Three electrons on a sphere around a monopole

Three electrons move on a continuous sphere of radius R = 2 bohr, pierced evenly by three flux quanta (all Landau levels, no Zeeman term). In units of R and ħ²/mR², and with kinetic momenta π, H = Σ½πᵢ² + ΣV over three pairs, with V = 2/r along the chord r. E is the lowest level with S = 1/2, L = 5/2.

Bounds are rounded outwards (lower ones down, upper ones up). Gaps come from the printed numbers.

Shells l = 3/2, 5/2, 7/2, 9/2, … have energies 0.75, 3.25, 6.75, 11.25, … This symmetry first occurs in the configuration (3/2)³, and has 1, 4, 4, 3, 2, 8, 2, … multiplets at kinetic energies 2.25, 4.75, 7.25, 8.25, 9.75, 10.75, 12.75, … So r ≤ 2 gives E ≥ 2.25 + 3 × 1 = 5.25.

In Legendre polynomials 1/r = ΣPₖ and r = 4/3 − (4/5)P₁ − (4/21)P₂ − (4/45)P₃ − … By exchange symmetry and angular momentum J, that state and the first of some other symmetries have these numbers of pairs.
pair | J | ⟨1/r⟩ = ⟨P₀⟩ + ⟨P₁⟩ + … | ⟨r⟩ | S = 1/2, L = 5/2 | S = 3/2, L = 3/2 | S = 1/2, L = 3/2 | S = 1/2, L = 7/2
(3/2)², antisymmetric | 0 | 1 − 3/5 + 1/5 − 1/35 = 4/7 | 16/9 | 0 | 1/2 | 5/4 | 0
(3/2)², antisymmetric | 2 | 1 − 3/25 − 3/25 − 1/175 = 132/175 | 2288/1575 | 3/2 | 5/2 | 1/4 | 3/2
(3/2)², symmetric | 1 | 1 − 11/25 + 1/25 + 3/175 = 108/175 | 176/105 | 7/10 | 0 | 9/20 | 0
(3/2)², symmetric | 3 | 1 + 9/25 + 1/25 + 1/1225 = 1716/1225 | 2288/2205 | 4/5 | 0 | 21/20 | 3/2
For S = 1/2, L = 5/2, first order is 2.25 + 2 × (1.1314 + 0.4320 + 1.1207), so E ≤ 7.619. Bazley's V ≥ Π(ΠV⁻¹Π)⁻¹Π, with Π projecting on this configuration, puts 1/⟨r⟩ for ⟨1/r⟩, giving 2.25 + 2 × (1.0326 + 0.4176 + 0.7710) ≈ 6.692, but the untouched levels start at 4.75, so only that much is proved.

Projecting V + c on all products under a kinetic cut leaves the others above cut − 3c. For example 1/(V + 9.9) ≈ 0.0855 − 0.0109P₁ − 0.00832P₂ − 0.00665P₃ − … Against Rayleigh–Ritz there, relative to the Coulomb shift 4.75:
cut | multiplets | c | lower | upper | gap | time
7.25 | 5 | 0 | 6.814 | 7.106 | 6.1% | 30 ms
10.75 | 14 | 1.2 | 6.933 | 7.037 | 2.2% | 40 ms
16.75 | 39 | 3.2 | 6.964 | 7.006 | 0.88% | 0.16 s
24.25 | 81 | 5.7 | 6.974 | 7.000 | 0.55% | 0.43 s
36.75 | 174 | 9.9 | 6.979 | 6.996 | 0.36% | 3.1 s
At the last cut c = 0 would give 6.969. Altogether 6.979 ≤ E ≤ 6.996. In the trial state's main configurations, the projected (and trial) state has weight 0.887 (0.879) in (3/2)³, 0.100 (0.107) in (3/2)²(5/2), 0.009 (0.009) in (3/2)(5/2)², 0.002 (0.002) in (3/2)(5/2)(7/2) and 0.001 (0.001) in (3/2)²(7/2), and its pairs average P₁ ≈ −0.197 (−0.199), P₂ ≈ −0.071 (−0.073) and P₃ ≈ 0.001 (0.0004).

The same method encloses those other symmetries' lowest levels.
symmetry | first in | first order | lowest level | against E
S = 3/2, L = 3/2 | (3/2)³ | 2.25 + 2 × (0.2857 + 1.8857) ≈ 6.593 | [6.4721, 6.4737] | 0.5053 to 0.5239 below
S = 1/2, L = 3/2 | (3/2)³ | 2.25 + 2 × (0.7143 + 0.1886 + 0.2777 + 1.4709) ≈ 7.553 | [6.874, 6.906] | 0.073 to 0.122 below
S = 1/2, L = 7/2 | (3/2)³ | 2.25 + 2 × (1.1314 + 2.1012) ≈ 8.715 | [7.581, 7.622] | 0.585 to 0.643 above